Testing the textbook uncertainty estimate for a Coulomb-plus-linear potential in three dimensions

(a) A particle in three dimensions has H = −∇² + V with V = r/4 − 1/r (ħ²/2m = 1). E₀ is its lowest energy. The kinetic energy here is at least (9/4)/⟨r²⟩. Let C be the minimum over s > 0 of F = 9/(4s²) + V(s). Prove or refute the claim E₀ ≥ C.
(b) As in (a), with V = r/2 − 1/r.
(c) As in (a), with V = 4r − 1/r.

Bounds, including those on C, are rounded outwards (lower ones down, upper ones up). Gaps and percentages come from the rounded numbers as printed.

(a) The ground state has no node, so work among radial states. Here ∇²ψ = ψ″ + 2ψ′/r, with weight r².

Jensen's inequality would settle it if V were convex in r², but r/4 and −1/r are concave in it. Here F = s/4 − 1/s + 9/(4s²), and
  s²(F − 111/200) = s³/4 − 111s²/200 − s + 9/4 = (1/4)s(s − 2)² + (4/9)(s − 9/4)² + s²/1800 ≥ 0
while F(2) = 1/2 − 1/2 + 9/16 = 9/16 < 0.563. So C is at most that, and at least 111/200 = 0.555.

The state ψ = e^(−ar) has ⟨rⁿ⁺¹⟩/⟨rⁿ⟩ = (n + 3)/(2a), and kinetic energy a². So ⟨H⟩ = a² + 3/(8a) − a, which has a minimum near a = 0.796, and a = 3/4 gives E₀ ≤ 9/16 + 1/2 − 3/4 = 5/16 < 0.313. That is less than C, so the claim is false.

A valid lower bound. For real W(r), integrating ‖ψ′ + Wψ‖² by parts gives H = A†A + U, with A = d/dr + W and U = V + div W − W², where div W = W′ + 2W/r (it is enough to treat ψ that vanish near r = 0). As A†A ≥ 0, E₀ ≥ inf U, and a number lies under U if the difference can be written with no negative term. With W = a, U = r/4 − a² + (2a − 1)/r, and inf U is largest near a = 0.733. For W = 2/3,
  div W = 4/(3r) and W² = 4/9
  U = r/4 − 4/9 + 1/(3r)
  r(U − 1/8) = r²/4 − 41r/72 + 1/3 = (1/4)(r − 41/36)² + 47/5184 ≥ 0
so E₀ ≥ 1/8 = 0.125.

So 0.125 ≤ E₀ ≤ 0.313, a gap of 31% of the kinetic energy (0.611). Numerically (uncertified) E₀ ≈ 0.2890. On the same scale the lower bound misses it by 27%, and the upper by 3.9%. C ≈ 0.5589 lies above the numerical E₀ by 44% of that scale.

(b) Jensen's inequality would settle it if V were convex in r², but r/2 and −1/r are concave in it. Here F = s/2 − 1/s + 9/(4s²), and
  s²(F − 31/30) = s³/2 − 31s²/30 − s + 9/4 = (s − 9/5)²(s/2 + 89/180) + (49/180)(s − 54/35)² ≥ 0
while F(5/3) = 5/6 − 3/5 + 81/100 = 313/300 < 1.044. So C is at most that, and at least 31/30 > 1.033.

The state ψ = e^(−ar) has ⟨rⁿ⁺¹⟩/⟨rⁿ⟩ = (n + 3)/(2a), and kinetic energy a². So ⟨H⟩ = a² + 3/(4a) − a, which has a minimum near a = 0.932, and a = 1 gives E₀ ≤ 1 + 3/4 − 1 = 3/4 = 0.75. That is less than C, so the claim is false.

A valid lower bound. With W = a, U = r/2 − a² + (2a − 1)/r, and inf U is largest near a = 0.848. For W = 1,
  div W = 2/r and W² = 1
  U = r/2 − 1 + 1/r
  r(U − 2/5) = r²/2 − 7r/5 + 1 = (1/2)(r − 7/5)² + 1/50 ≥ 0
so E₀ ≥ 2/5 = 0.4.

So 0.400 ≤ E₀ ≤ 0.750, a gap of 42% of the kinetic energy (0.831). Numerically (uncertified) E₀ ≈ 0.7016. On the same scale the lower bound misses it by 36%, and the upper by 5.8%. C ≈ 1.0382 lies above the numerical E₀ by 41% of that scale.

(c) Jensen's inequality would settle it if V were convex in r², but 4r and −1/r are concave in it. Here F = 4s − 1/s + 9/(4s²), and
  s²(F − 261/50) = 4s³ − 261s²/50 − s + 9/4 = 4s(s − 1)² + (25/9)(s − 9/10)² + s²/450 ≥ 0
while F(1) = 4 − 1 + 9/4 = 21/4 = 5.25. So C is at most that, and at least 261/50 = 5.22.

The state ψ = e^(−a²r²/2) has ⟨rⁿ⁺²⟩/⟨rⁿ⟩ = (n + 3)/(2a²) and ⟨r⟩ = 2/(√π·a), and kinetic energy 3a²/2. So ⟨H⟩ = 3a²/2 + 8/(√π·a) − 2a/√π, which has a minimum near a = 1.29, and a = 4/3 gives E₀ ≤ 8/3 + 6/√π − 8/(3√π) = 8/3 + 10/(3√π) < 4.55. That is less than C, so the claim is false.

A valid lower bound. With W = a, U = 4r − a² + (2a − 1)/r, and inf U is largest near a = 1.45. For W = 3/2,
  div W = 3/r and W² = 9/4
  U = 4r − 9/4 + 2/r
  r(U − 17/5) = 4r² − 113r/20 + 2 = 4(r − 113/160)² + 31/6400 ≥ 0
so E₀ ≥ 17/5 = 3.4.

So 3.40 ≤ E₀ ≤ 4.55, a gap of 46% of the kinetic energy (2.51). Numerically (uncertified) E₀ ≈ 4.466. On the same scale the lower bound misses it by 42%, and the upper by 3.3%. C ≈ 5.240 lies above the numerical E₀ by 31% of that scale.